Searching for the best lower bound from a fixed number of operators: 4 electrons in 6 orbitals of VH₆⁻

VH₆⁻, octahedral at the metal. Bond lengths in Å: V–H2, V–H3 1.68. We keep 4 electrons in 6 delocalized RHF/def2-SVP orbitals, named by their main parts, and freeze the other 26. Filled in the mean field: 1 = σ(V–H2) + σ(V–H3), 2 = σ(V–H2) − σ(V–H3). Empty: 3 = dxy(V), 4 = dyz(V), 5 = dxz(V), 6 = σ*(H2–V–H3).

Let a_p and b_p remove an up and a down electron from orbital p, and E_pq = a_p†a_q + b_p†b_q. Then H = Σ h_pq E_pq + ½ Σ (pq|rs) (E_pq E_rs − δ_qr E_ps) is defined by these rounded integrals, with h_pq = h_qp and (pq|rs) = (qp|rs) = (rs|pq). Any others are set to zero. That can drop small repulsion integrals, apart from their mean field, which we add to h. With that and the rounding, this H is only a model of the active space. Energies are in millihartree.
h11 = −1355, h22 = −1134, h33 = −1156, h44 = −1239, h55 = −1239, h66 = −926, h16 = 76
(11|11) = 428, (11|22) = 360, (11|33) = 431, (11|44) = 459, (11|55) = 459, (11|66) = 410, (22|22) = 361, (22|33) = 292, (22|44) = 312, (22|55) = 312, (22|66) = 334, (33|33) = 685, (33|44) = 633, (33|55) = 633, (33|66) = 457, (44|44) = 685, (44|55) = 633, (44|66) = 472, (55|55) = 685, (55|66) = 474, (66|66) = 422
(12|12) = 146, (13|13) = 9, (14|14) = 14, (15|15) = 14, (16|16) = 107, (24|24) = 7, (25|25) = 7, (26|26) = 80, (34|34) = 26, (35|35) = 26, (36|36) = 14, (45|45) = 26, (46|46) = 9, (56|56) = 9
(11|16) = −46, (22|16) = 35, (33|16) = −155, (44|16) = −158, (55|16) = −158, (66|16) = −64
(12|26) = 100, (13|36) = −11, (13|45) = −5, (14|35) = 8, (14|46) = −9, (15|34) = 8, (15|56) = −8, (34|56) = −4, (35|46) = −5, (36|45) = 9

E₀ is the lowest energy of this finite-basis H for 4 electrons with total spin 0. ⟨H⟩ is linear in the moments γ_pq = ⟨E_pq⟩ and Γ(pq|rs) = ⟨E_pq E_rs⟩ − δ_qr γ_ps, the spin-free one- and two-electron reduced density matrices (RDMs). As H is real, we can take the state to be real, with γ_pq = γ_qp and Γ(pq|rs) = Γ(rs|pq) = Γ(qp|sr). Minimizing ⟨H⟩ over all values of the moments that meet a chosen set of necessary conditions is a semidefinite program, and gives a lower bound (the variational 2-RDM method, or bootstrap).

Our operators are the excitations E_pq, the triplet excitations M_pq = √6 b_p†a_q, the singlet pairs S_pq = b_q a_p + b_p a_q, the triplet pairs T_pq = √6 a_q a_p, the hole pairs S† and T†, and c_p = √2 a_p and c†. The square roots only clear fractions. Averaging a state over all directions of its spin leaves γ and Γ unchanged, so we always do so, for trial states too. Then γ and Γ determine the averages of our operators' products. Normal ordering gives
⟨E_pq†E_rs⟩ = δ_pr γ_qs + Γ(qp|rs)
⟨M_pq†M_rs⟩ = 3δ_pr γ_qs − Γ(qp|rs) − 2Γ(qs|rp)
⟨S_pq†S_rs⟩ = Γ(pr|qs) + Γ(ps|qr)
For holes, add 2δ_pq w_rs + 2δ_rs w_pq − δ_ps w_rq − δ_rq w_ps to each Γ(pq|rs), where w = δ − γ.

The N-representability conditions that we impose are:
- Sum rules, two for the number of electrons and one for the total spin: Σ γ_pp = 4, Σ_r Γ(pq|rr) = 3γ_pq and Σ_r Γ(pr|rq) = 0.
- Box bounds: 0 ≤ γ_pp ≤ 2, 0 ≤ Γ(pp|qq) ≤ 4, and any other γ is within ±1 and Γ within ±2.
- ⟨A†A⟩ ≥ 0 for each single operator A above.
- The square O†O has ⟨O†O⟩ ≥ 0 for every real combination O of the operators in a chosen basis, so that their moment matrix ⟨A†B⟩ is positive semidefinite. It has a block for each type of operator, and the constant 1 counts as type E. Complete blocks give the P (S, T), Q (S†, T†) and G (E, M) conditions.

This H is small enough to diagonalize, so we do that first. To make a trial state, we take the main kets of the exact lowest state, and optimize and round their amplitudes. This trial state, which we don't normalize, gives an upper bound. In its kets, pq creates the singlet pair a_p†b_q† + a_q†b_p†, and pp creates a_p†b_p†.
ψ = 500|11 22⟩ − 52|22 66⟩ − 45|11 66⟩ − 11|22 44⟩ − 11|22 55⟩ − 10|16 22⟩ − 6|22 33⟩ + 2|11 33⟩ + 2|16 44⟩ + 2|44 66⟩ + |16 33⟩ + |55 66⟩
Its energy is U ≈ −3060.062, and its correlation energy, counted from its first ket, is 19.1. The orbitals hold 1.98, 1.98, 0.00, 0.00, 0.00 and 0.04 electrons. By the gap we mean U minus the lower bound, and by a gain or loss a rise or fall of the lower bound. We also solve with complete blocks beforehand, and use that bound and E₀ to judge our progress and decide when to stop.

We start with the operators that come nearest to annihilating ψ, those whose ⟨A†A⟩ in ψ is under 0.5 times its average over all states with this number and spin:
Block E: all but the constant, E11, E22, E31, E32, E41, E42, E51, E52, E61 and E62
Block M: all but M31, M32, M41, M42, M51, M52, M61 and M62
Block S: all but S11, S12 and S22
Block S†: S11†, S12†, S13†, S14†, S15†, S16†, S22†, S23†, S24†, S25†, S26†
Block T: all but T12
Block T†: all but T34†, T35†, T36†, T45†, T46† and T56†
Block c: all but c1 and c2
Block c†: c1†, c2†
The bound is then −3517.

We may add 9 operators, and want the smallest gap. We first choose them greedily. At each step we look for single operators or small groups that would rule out the current minimizer, and shortlist them, mainly by cheap estimates that use ψ. We try each candidate by solving again, and keep the one that raises the bound most per operator. Those that we show or work through are picked afterwards: the winner, and a sample that favours large gains and violations. Choices are made before rounding, and ties or very near ties are broken arbitrarily. Gains, losses and computed bounds follow from the rounded gaps, so a very small gain or loss shows as zero. Moments, matrix entries, weights and other diagnostics are each rounded from unrounded values, so they can disagree in the last digits, or show as zero when small. Numbers are computed in floating point unless they are called proved. Proved bounds are rounded outwards, and the windows between them come from the printed numbers, as do percentages. By the minimizer we mean the optimal moments, taken near their analytic centre if they aren't unique.

In tables, O combines the new operators, and perhaps some already in the basis, so that its square has a negative average at the minimizer.

Steps 1 to 4, showing only what we keep:
step | gap | add | O | ⟨O†O⟩ | in ψ | gain
1 | 457 | S66† | S11† + 0.6 S66† | −3.4 | 1.0 | 344
2 | 112.7 | S11 | S11 + S33 + S55 | −12 | 3.7 | 75.5
3 | 37.2 | S22 | S55 + 0.6 S22 | −3.4 | 1.4 | 32.6
4 | 4.57 | E61 | E16 − 0.4 E44 + 0.1 E61 | −0.021 | 0.0020 | 2.92

If a square averages to −v at the minimizer, forcing it up to zero should raise the bound by about kv²/2, where k is its stiffness. A new operator often gains more than that, since it allows other squares too. One extra solve gives the stiffness of every square: 1/k = gᵀ(∇²Φ)⁻¹g, where g is the gradient of that average with respect to the independent moments, and Φ = −μ Σ log det is the interior-point solver's barrier, summed over the blocks and scalar inequalities, at the central path's point with μ = gap/200.

Step 5. The gap is 1.653. We try 14 candidates, and show 10.
(a) The minimizer has Γ(14|14) = −0.09 (−0.04 in ψ; coefficient 14 in ⟨H⟩, counting every term with this moment) and Γ(15|15) = −0.09 (−0.04 in ψ; coefficient 14 in ⟨H⟩). For A = S11†, B = S66†, C = S44† and D = S55†,
⟨A†A⟩ = 4 − 4γ11 + 2Γ(11|11) = 0.0509
⟨A†B⟩ = 2Γ(16|16) = −0.404, ⟨B†B⟩ = 4 − 4γ66 + 2Γ(66|66) = 3.91
⟨A†C⟩ = 2Γ(14|14) = −0.183, ⟨B†C⟩ = 2Γ(46|46) = 0.02, ⟨C†C⟩ = 4 − 4γ44 + 2Γ(44|44) = 3.98
⟨A†D⟩ = 2Γ(15|15) = −0.181, ⟨B†D⟩ = 2Γ(56|56) = 0.02, ⟨C†D⟩ = 2Γ(45|45) = 0.01, ⟨D†D⟩ = 4 − 4γ55 + 2Γ(55|55) = 3.98
So O = A + 0.1B + 0.05C + 0.04D has ⟨O†O⟩ = −0.0069, against 0.0054 in ψ.
Adding S44† and S55† would give the enlarged matrix the lowest eigenvalue −0.015, whose eigenvector's square has stiffness 3100, which suggests a gain of 0.35. They gain 0.626, and separately they gain 0.219 and 0.217.
(b) The minimizer has Γ(16|61) = −0.0192 (−0.015 in ψ; coefficient 107 in ⟨H⟩), Γ(11|16) = −0.082 (−0.04 in ψ; coefficient −92 in ⟨H⟩), γ16 = −0.076 (−0.04 in ψ; coefficient 152 in ⟨H⟩), γ11 = 1.97, γ66 = 0.0432, Γ(11|11) = 1.97 and Γ(16|16) = −0.202. For O = E16 + 0.1 E61 + 0.04 E11,
⟨O†O⟩ = [γ66 + Γ(16|61)] + 0.01[γ11 + Γ(16|61)] + 0.0016[γ11 + Γ(11|11)] + 0.2Γ(16|16) + 0.08[γ16 + Γ(11|16)] + 0.008Γ(11|16) = 0.0240 + 0.0195 + 0.0063 − 0.0404 − 0.0126 − 0.0007 = −0.0039, against 0.0018 in ψ.
Adding E11 would give eigenvalue −0.0059 and stiffness 16000, so we expect 0.28. It gains 0.553.
Gains from other candidates: the constant → 0.578; E22 → 0.599; E31 → 0.012; E41 → 0.030; E51 → 0.031; M61 → 0.236; S44† → 0.219; S55† → 0.217.
We keep E22, which counts the electrons in σ(V–H2) − σ(V–H3).

The dual solution is a certificate: it writes ⟨H⟩ as the bound plus nonnegative terms, such as weighted squares. A term's slack is its value in ψ, so the slacks add up to the gap and show where the bound, or ψ, falls short. In a tight certificate, an operator's square can therefore have a large weight only if the operator nearly annihilates ψ. A certificate's split into squares isn't unique, so squares that we quote in different places can come from different splits.

Step 6. The gap is 1.054. We try 15 candidates, and show 10.
Slack in each block or other part of the certificate, leaving out any that rounds to zero: single operators 0.01, E 0.14, M 0.26, S 0.47, S† 0.16, T 0.01.
(a) The minimizer has Γ(15|15) = −0.09 (−0.04 in ψ; coefficient 14 in ⟨H⟩) and Γ(11|55) = 0.006 (0.000 in ψ). For A = M15 and B = M51,
⟨A†A⟩ = 3γ55 − 2Γ(11|55) − Γ(15|51) = 0.0062
⟨A†B⟩ = −3Γ(15|15) = 0.278, ⟨B†B⟩ = 3γ11 − 2Γ(11|55) − Γ(15|51) = 5.91
So O = A − 0.05B has ⟨O†O⟩ = −0.0068, against 0.0047 in ψ.
Adding M51 would give eigenvalue −0.0076 and stiffness 1200, so we expect 0.035. It gains 0.091.
(b) The minimizer has Γ(14|14) = −0.09 (−0.04 in ψ; coefficient 14 in ⟨H⟩) and Γ(11|44) = 0.006 (0.000 in ψ). For A = M14 and B = M41,
⟨A†A⟩ = 3γ44 − 2Γ(11|44) − Γ(14|41) = 0.0066
⟨A†B⟩ = −3Γ(14|14) = 0.278, ⟨B†B⟩ = 3γ11 − 2Γ(11|44) − Γ(14|41) = 5.91
So O = A − 0.05B has ⟨O†O⟩ = −0.0064, against 0.0047 in ψ.
Adding M41 would give eigenvalue −0.0073 and stiffness 1200, so we expect 0.032. It gains 0.091.
(c) The minimizer has Γ(15|15) = −0.09 (−0.04 in ψ; coefficient 14 in ⟨H⟩) and Γ(14|14) = −0.09 (−0.04 in ψ; coefficient 14 in ⟨H⟩). For A = S11†, B = S66†, C = S44† and D = S55†,
⟨A†A⟩ = 4 − 4γ11 + 2Γ(11|11) = 0.0501
⟨A†B⟩ = 2Γ(16|16) = −0.403, ⟨B†B⟩ = 4 − 4γ66 + 2Γ(66|66) = 3.92
⟨A†C⟩ = 2Γ(14|14) = −0.185, ⟨B†C⟩ = 2Γ(46|46) = 0.02, ⟨C†C⟩ = 4 − 4γ44 + 2Γ(44|44) = 3.99
⟨A†D⟩ = 2Γ(15|15) = −0.185, ⟨B†D⟩ = 2Γ(56|56) = 0.02, ⟨C†D⟩ = 2Γ(45|45) = 0.01, ⟨D†D⟩ = 4 − 4γ55 + 2Γ(55|55) = 3.99
So O = A + 0.1B + 0.05C + 0.05D has ⟨O†O⟩ = −0.0079, against 0.0073 in ψ.
Adding S44† and S55† would give eigenvalue −0.014 and stiffness 2300, so we expect 0.23. They gain 0.389, and separately they gain 0.158 and 0.160.
Gains from other candidates: E11 → 0.048; E31 → 0.005; E51 → 0.057; E62 → 0.015; M62 → 0.140; S44† → 0.158; S55† → 0.160.
We keep S44† and S55†. The new certificate has S55† in the square of S11† + 0.75 S22† + 0.17 S66† + 0.03 S55† + …, with weight 43, and its cross terms with S55† supply 5.8 of the coefficient 14 of Γ(15|15) in ⟨H⟩.

With 7 operators added, the bound is −3060.727 and the gap is 0.665. We stop here, because the gap is already small enough. From now on we allow only 7 operators, instead of 9.

Later choices can make earlier ones redundant, so we next try swaps. We take out each of the added operators in turn, try up to 20 likely others in its place, and list the best of them. For up to seven rounds we make the best swap, unless it gains very little. After the first round, a table may show only the best swap and a random sample of the others.

Swap 1. The gap is 0.665.
take out | gap without it | put in | gap then
E22 | 1.027 | 1 | 0.676
E61 | 2.629 | 1 | 2.389
S11 | 20.95 | S33† | 3.28
S22 | 2.893 | M62 | 1.164
S44† | 0.894 | M62 | 0.735
S55† | 0.896 | M62 | 0.740
S66† | 7.65 | 1 | 7.50
These swaps would gain very little, if anything, so we stop.

A greedy search favours the blocks that it has already opened. So for each block that lacks more than 6 operators at the start, we also try filling it first, and using the others only once it stops gaining. In both stages we undo any last steps that gain little per operator. These are the operators picked, with the gap after each:
Block E first: E61 → 266.4; E62 → 129.1; E51 → 106.7; E41 → 81.9; E31 → 65.0; E52 → 54.3; E42 → 42.5.
Block M first: M61 → 259.1; M62 → 116.8; M51 → 92.5; M41 → 66.5; M31 → 49.0; M52 → 35.5; M42 → 21.92.
Block S† first: S66† → 112.7; S44† → 71.2; S55† → 29.65; S33† → 11.96; E61 → 4.12; E62 → 2.974; E22 → 2.162.
We also try a beam search, with a tighter shortlist. It extends each basis by only its most promising candidates, and keeps the best four such bases of each size, counting those with equal gaps as one. It ends with the same operators as the greedy search.

We can also work downwards, by completing blocks and then repeatedly dropping the new operators that the certificate needs least, until few enough are left:
blocks completed | new operators | gap with them all | left after pruning | gap
all | 45 | 0.281 | E22, E61, M62, S11, S22, S55†, S66† | 0.735
We also try completing block E, block M or block S†, but even that doesn't beat the greedy choice, so we don't prune them.

The greedy choice is still the best that we kept, with a gap of 0.665.

Completing every block, which gives all of P, Q and G, would leave a gap of 0.281. Adding the T1 and T2 conditions as well, ⟨O†O + OO†⟩ ≥ 0 for every cubic O, would leave 0.044.

The sum-of-squares certificate for the conditions that we chose, rounded to rational numbers and verified in exact arithmetic, proves E₀ ≥ −3060.728. These are some of its main squares:
weight | operator | slack
116 | S66 + 0.12 S16 + 0.11 S11 + 0.09 S22 + … | 0.19
116 | E16 − 0.45 E33 − 0.37 E44 − 0.37 E55 + … | 0.09
79 | M66 + 0.24 M11 + 0.13 M16 − 0.08 M33 + … | 0.01
71 | S22† + 0.68 S16† + 0.49 S11† + 0.13 S66† + … | 0.06
49 | S33 + 0.12 S55 + 0.12 S44 − 0.08 S16 + … | 0.06
26 | S11† − 0.61 S16† + 0.12 S66† + 0.04 S44† + … | 0.08
To see why S66 and S11 go together, note that S66|22 66⟩ = S11|11 22⟩. These kets have amplitudes −52 and 500 in ψ, so they cancel in S66 + 0.1 S11. Its square averages to 0.032 in ψ, against 0.074 for S66 alone.
Since E16 puts an electron into the nearly full σ(V–H2) + σ(V–H3), it nearly annihilates ψ, and its square averages to only 0.023 there.
The sum M11 + M66 is √6 times the spin-lowering operator of σ(V–H2) + σ(V–H3) and σ*(H2–V–H3) together, whose spins largely cancel: its square averages to 0 in ψ, against 0.0025 for M11 alone.

With the trial state, we have proved −3060.728 ≤ E₀ ≤ −3060.062, a window of 0.666, or 3.5% of ψ's correlation energy. Our earlier diagonalization gave E₀ ≈ −3060.100, so the lower bound is off by 0.628 and the upper by 0.038.